Relaxation rate of a birth–death process with stimulated and spontaneous emission

A count n = 0, 1, 2, … rises by one at rate b(n) = (n + 1) (stimulated and spontaneous emission) and falls by one at rate d(n) = 0.05n(n − 1)(n − 2) + 2 min(n, 1) (three-body loss + service). Bound the generator's gap Δ, with no cut-off on n.

Bounds are rounded outwards (lower ones down, upper ones up), and the constant B in Hardy's inequality is rounded up. Percentages come from the printed bounds.

For any observable f, the differences f(n+1) − f(n) decay under a tridiagonal matrix whose row n is −d(n), a(n) = b(n) + d(n+1), −b(n+1). Constants drop out, so its lowest level is Δ. A positive trial vector with successive ratios v(n) gives Chen's Barta-type bound Δ ≥ inf κ(n), κ = a(n) − d(n)/v(n−1) − b(n+1)v(n).
With v = 1, κ = 0.15n² − 0.15n − 1 for n ≥ 1, and runs 1, −1, −0.7, −0.1, 0.8, 2, …. Its least value is at n = 1, and gives no bound.

From π(n+1)/π(n) = b(n)/d(n+1), the equilibrium π runs 0.1836, 0.0918, 0.0918, 0.1197, 0.1497, 0.1497, 0.1123, 0.0629, 0.0268, 0.0089, 0.0023, …, with median 4 and peaks at 0 and 5. Hardy's inequality gives Δ ≥ 1/(4B), where B is the largest product of a tail's probability and the resistance Σ1/(πb) between it and the median. From the unrounded π, the largest on each side are 0.275 × 11.2 for n ≤ 1 and 0.214 × 2.45 for n ≥ 6. So Δ ≥ 1/(4 × 3.08) ≥ 0.0811.

To force κ ≥ x, take p(n) = b(n+1)v(n) from the pivots p(n) = a(n) − x − b(n)d(n)/p(n−1):
n | b | d | a | p at x = 0.366, rounded down | at 0.367, up
0 | 1 | 0 | 3 | 2.634 | 2.633
1 | 2 | 2 | 4 | 2.115 | 2.114
2 | 3 | 2 | 5.3 | 2.097 | 2.095
3 | 4 | 2.3 | 7.2 | 2.446 | 2.442
4 | 5 | 3.2 | 10 | 3.092 | 3.081
5 | 6 | 5 | 14 | 3.931 | 3.896
6 | 7 | 8 | 19.5 | 4.888 | 4.76
7 | 8 | 12.5 | 26.8 | 5.975 | 5.425
8 | 9 | 18.8 | 36.2 | 7.516 | 4.645
9 | 10 | 27.2 | 48 | 11.44 | −10.92
10 | 11 | 38 | 62.5 | – | –
As p(9) ≥ b(10), continue with v = 1. Then κ(10 + j) − 0.366 ≥ 0.15j² + 2.85j + 12.134 ≥ 0, so Δ ≥ 0.366. The pivot −10.92 shows that a finite block has a level at or below 0.367, so Δ ≤ 0.367.

The same two tests, with x optimized:
pivots kept | tail v | Δ ≥ | Δ ≤ | width over the best upper bound | seconds
2 | 1 | none | 1.44 | – | 0.04
4 | 1 | none | 0.566 | – | 0.04
6 | 1 | 0.274 | 0.402 | 35% | 0.04
7 | 1 | 0.346 | 0.380 | 9.3% | 0.04
9 | 1 | 0.36572 | 0.36743 | 0.47% | 0.04
11 | 1 | 0.366427 | 0.366481 | 0.015% | 0.04
13 | 1 | 0.366444 | 0.366446 | <0.001% | 0.03

So 0.366444 ≤ Δ ≤ 0.366446, a width of under 0.001% of the upper bound. Hardy reaches 22% of that bound. The test function n has ⟨b⟩/Var n ≈ 4.419/5.843, about 2.06 times that bound (uncertified).